Spin conditions in density-matrix bounds: Ge₂⁺ at 4.1 Å, (7e, 8o)

The bond is stretched from 2.41 to 4.1 Å. H is the Coulomb Hamiltonian of 7 electrons in the 8 natural orbitals of a CASSCF/cc-pVDZ solution, averaged equally over ⁴B₁g and ²B₂u, with 28 inner orbitals (7 ag, 1 b₁g, 3 b₂g, 3 b₃g, 1 au, 7 b₁u, 3 b₂u, 3 b₃u) kept full. This finite model is defined by its integrals in double precision, and its lower bounds say nothing about the continuum.

Orbitals (D2h labels; main atomic weights):
1 (ag): σ; Ge 4s 99%
2 (b₁u): σ*; Ge 4s 100%
3 (ag): σ; Ge 4p 98%
4 (b₂u), 5 (b₃u): π; Ge 4p 100%
6 (b₃g): π*; Ge 4p 100%
7 (b₁u): σ*; Ge 4p 100%
8 (b₂g): π*; Ge 4p 99%

The determinant Φ with occupations |22111000⟩ and unpaired spins up lies at −4150.2556 hartree. E is H's lowest quartet eigenvalue, in millihartree (mEh) from there, and −E will be called the correlation energy. How much does each way of imposing the spin tighten the lower bound, and can the bounds order the quartet and the doublet of this H?

Energy bounds are rounded outwards (lower ones down, upper ones up). The gaps and percentages that follow come from the printed numbers.

⟨H⟩ is linear in the one- and two-electron density matrices (the moments), so its minimum under conditions that every state obeys is a lower bound, here certified in interval arithmetic. The minimizing moments are called the optimum. With annihilators a, occupations n = a†a and their total N, ⟨B†B⟩ ≥ 0 for any linear combination B of monomials aa (D), a†a† (Q) or a†a (G). For aaa (T1) or a†aa (T2), the three-electron terms cancel in ⟨B†B + BB†⟩ ≥ 0. T2′ is ⟨B†B + CC†⟩ ≥ 0, where C is of type a†aa and B adds single annihilators to it.

Full CI (176 ⁴B₁g functions) gives a state Ψ with the leading weights |22111000⟩ 0.706, |22100101⟩ 0.220, |22010011⟩ 0.019, |22001110⟩ 0.011, |11112001⟩ 0.0053, |11121100⟩ 0.0049 and occupations 1.961, 1.953, 0.974, 0.768, 0.761, 0.261, 0.052, 0.270. Another quartet lies only about 5.0 mEh higher, so an optimum may resemble a mixture of states more than Ψ. Ψ proves E ≤ −108.02 and is numerically exact, so a lower bound's gap to that is its own slack. The lowest doublet (²B₂u, led by |22210000⟩ 0.770, |22100110⟩ 0.116) is at most −101.39, the lowest sextet (⁶B₃u, led by |21111100⟩ 0.517, |12110101⟩ 0.327) is at most 46.3 and the lowest octet (⁸B₁u, led by |11111101⟩ 1.00) is at most 224.5.

With only ⟨X(N − 7)⟩ = 0, for X = 1 or a†a, every spin is admitted. ⟨X(S_z − 3/2)⟩ = 0 admits every S ≥ 3/2. ⟨S²⟩ = 15/4 on spin-averaged moments admits mixtures, such as 5/8 doublet and 3/8 sextet (5/8×3/4 + 3/8×35/4 = 15/4). Those trial states give 5/8×(−101.39) + 3/8×46.3 ≈ −46.0, which is above E, so this mixture does no harm. One can also fix ⟨S²⟩ together with any S_z of the quartet. In the top component, S_z = 3/2, which is Ψ's and has 5 ↑ and 2 ↓ electrons, ⟨S₋S₊⟩ = 15/4 − 3/2×5/2 = 0, so ⟨XS₊⟩ = 0 as well.

Lower bounds on E, with gaps over the correlation energy:
imposed | moments | DQG | DQG+T1 | DQG+T1+T2′ | seconds | ⟨S²⟩ at DQG
no spin | 202 | −146.8 (36%) | −138.5 (28%) | −125.57 (16%) | 0.06/0.1/0.5 | 2.69
S², averaged | 202 | −144.9 (34%) | −137.5 (27%) | −123.15 (14%) | 0.06/0.1/0.5 | 3.75
S_z = 3/2 alone | 480 | −127.67 (18%) | −119.31 (10%) | −113.50 (5.1%) | 0.2/0.3/2.2 | 3.87
S², S_z = 1/2 | 480 | −143.9 (33%) | −136.1 (26%) | −122.37 (13%) | 0.2/0.3/2.0 | 3.75
S², S_z = 3/2, S₊ | 480 | −127.48 (18%) | −119.16 (10%) | −113.18 (4.8%) | 0.2/0.4/2.1 | 3.75

The top component closes 47% of the averaged DQG gap. In a true quartet, the projection theorem gives that component's n↑, n↓ = n/2 ± 2/5 ⟨s·S⟩ for an orbital with occupation n and spin s. At the DQG optima (uncertified):
orbital | n↑, n↓ in Ψ | top component | averaged n | averaged ⟨s·S⟩ | implied n↑, n↓
1 | 0.982, 0.979 | 0.973, 0.966 | 1.893 | 0.073 | 0.976, 0.917
2 | 0.977, 0.975 | 0.970, 0.963 | 1.887 | 0.056 | 0.966, 0.921
3 | 0.966, 0.009 | 0.796, 0.016 | 0.963 | 0.966 | 0.868, 0.095
4 | 0.761, 0.007 | 0.755, 0.010 | 0.773 | 0.967 | 0.773, 0.000
5 | 0.753, 0.008 | 0.737, 0.011 | 0.724 | 0.912 | 0.727, −0.003
6 | 0.254, 0.007 | 0.283, 0.011 | 0.282 | 0.347 | 0.280, 0.002
7 | 0.045, 0.007 | 0.216, 0.011 | 0.210 | 0.099 | 0.145, 0.065
8 | 0.262, 0.008 | 0.270, 0.012 | 0.268 | 0.329 | 0.266, 0.002
No quartet has n₅↓ = −0.003.

With S_z = 3/2 alone, the DQG optimum breaks ⟨XS₊⟩ = 0 for X = a†₃↓a₃↑.
term of XS₊ | Ψ | that optimum
a†₁↑a†₃↓a₃↑a₁↓ | 0.000 | 0.003
a†₂↑a†₃↓a₃↑a₂↓ | −0.001 | 0.001
n₃↓ − n₃↑n₃↓ | 0.003 | 0.010
a†₃↓a†₄↑a₄↓a₃↑ | 0.000 | 0.005
a†₃↓a†₅↑a₅↓a₃↑ | 0.000 | 0.005
a†₃↓a†₆↑a₆↓a₃↑ | 0.000 | 0.003
a†₃↓a†₇↑a₇↓a₃↑ | −0.001 | 0.001
a†₃↓a†₈↑a₈↓a₃↑ | 0.000 | 0.003
sum | 0.001 (0 before rounding) | 0.031

Even in the top component, the DQG optimum violates T1, for example on orbitals 3 [σ], 4, 5 [π], 6 [π*] and 7 [σ*]. Take B₁ = a₅↑a₄↑a₃↑ and B₂ = a₇↑a₆↑a₅↑ (braces are anticommutators).
rounded mean of | Ψ | DQG
{B₁†, B₁} = n₃↑n₄↑n₅↑ + (1−n₃↑)(1−n₄↑)(1−n₅↑) = 1 − n₃↑ − n₄↑ − n₅↑ + n₃↑n₄↑ + n₃↑n₅↑ + n₄↑n₅↑ | 0.737 | 0.682
{B₂†, B₂} = n₅↑n₆↑n₇↑ + (1−n₅↑)(1−n₆↑)(1−n₇↑) | 0.012 | 0.065
{B₁†, B₂} = [n₅↑ + (1−n₅↑)]a†₃↑a†₄↑a₇↑a₆↑ = a†₃↑a†₄↑a₇↑a₆↑ | 0.091 | 0.256
In the last column the cross term's size exceeds the Cauchy–Schwarz limit √(0.682×0.065) = 0.211. For B = B₁ − 2B₂, ⟨B†B + BB†⟩ = 0.682 + 4×0.065 − 4×0.256 = −0.082, against 0.421 in Ψ. Alone, this 2×2 block gives E ≥ −127.40, closing 0.4% of the gap.

There too, the DQG optimum violates T2, for example on orbitals 3 [σ], 4 [π], 6 [π*], 7 [σ*] and 8 [π*]. Take B₁ = a†₈↑a₄↑a₃↑ and B₂ = a†₈↑a₇↑a₆↑.
rounded mean of | Ψ | DQG
{B₁†, B₁} = n₃↑n₄↑(1−n₈↑) + (1−n₃↑)(1−n₄↑)n₈↑ = n₈↑ + n₃↑n₄↑ − n₃↑n₈↑ − n₄↑n₈↑ | 0.726 | 0.693
{B₂†, B₂} = n₆↑n₇↑(1−n₈↑) + (1−n₆↑)(1−n₇↑)n₈↑ | 0.023 | 0.056
{B₁†, B₂} = [(1−n₈↑) + n₈↑]a†₃↑a†₄↑a₇↑a₆↑ = a†₃↑a†₄↑a₇↑a₆↑ | 0.091 | 0.256
In the last column the cross term's size exceeds the Cauchy–Schwarz limit √(0.693×0.056) = 0.197. For B = B₁ − 2B₂, ⟨B†B + BB†⟩ = 0.693 + 4×0.056 − 4×0.256 = −0.107, against 0.454 in Ψ. Alone, this 2×2 block gives E ≥ −127.45, closing 0.2% of the gap.

With averaged moments, the DQG optimum violates T1, for example on orbitals 1, 3 [σ] and 7 [σ*]. Take B₁ = a₇↓a₃↑a₁↑ and B₂ = a₇↑a₃↑a₁↓.
rounded mean of | averaged Ψ | DQG
{B₁†, B₁} = n₁↑n₃↑n₇↓ + (1−n₁↑)(1−n₃↑)(1−n₇↓) = 1 − n₁↑ − n₃↑ − n₇↓ + n₁↑n₃↑ + n₁↑n₇↓ + n₃↑n₇↓ | 0.011 | 0.007
{B₂†, B₂} = n₁↓n₃↑n₇↑ + (1−n₁↓)(1−n₃↑)(1−n₇↑) | 0.010 | −0.002
{B₁†, B₂} = [n₃↑ + (1−n₃↑)]a†₁↑a†₇↓a₇↑a₁↓ = a†₁↑a†₇↓a₇↑a₁↓ | 0.001 | 0.008
The last column's −0.002 for B₂ is already impossible, and the cross term makes it worse. For B = B₁ − B₂, ⟨B†B + BB†⟩ = 0.007 − 0.002 − 2×0.008 = −0.011, against 0.019 in the averaged Ψ.

The doublet is bounded with averaged moments and ⟨S²⟩ = 3/4. With the top component's bounds and the two trial energies, that encloses its height above the quartet.
conditions | doublet ≥ | at least | at most
DQG | −144.5 | −144.5 − (−108.02) = −36.48 | −101.39 − (−127.48) = 26.09
DQG+T1 | −136.7 | −136.7 − (−108.02) = −28.68 | −101.39 − (−119.16) = 17.77
DQG+T1+T2′ | −124.5 | −124.5 − (−108.02) = −16.48 | −101.39 − (−113.18) = 11.79
No rung decides the order.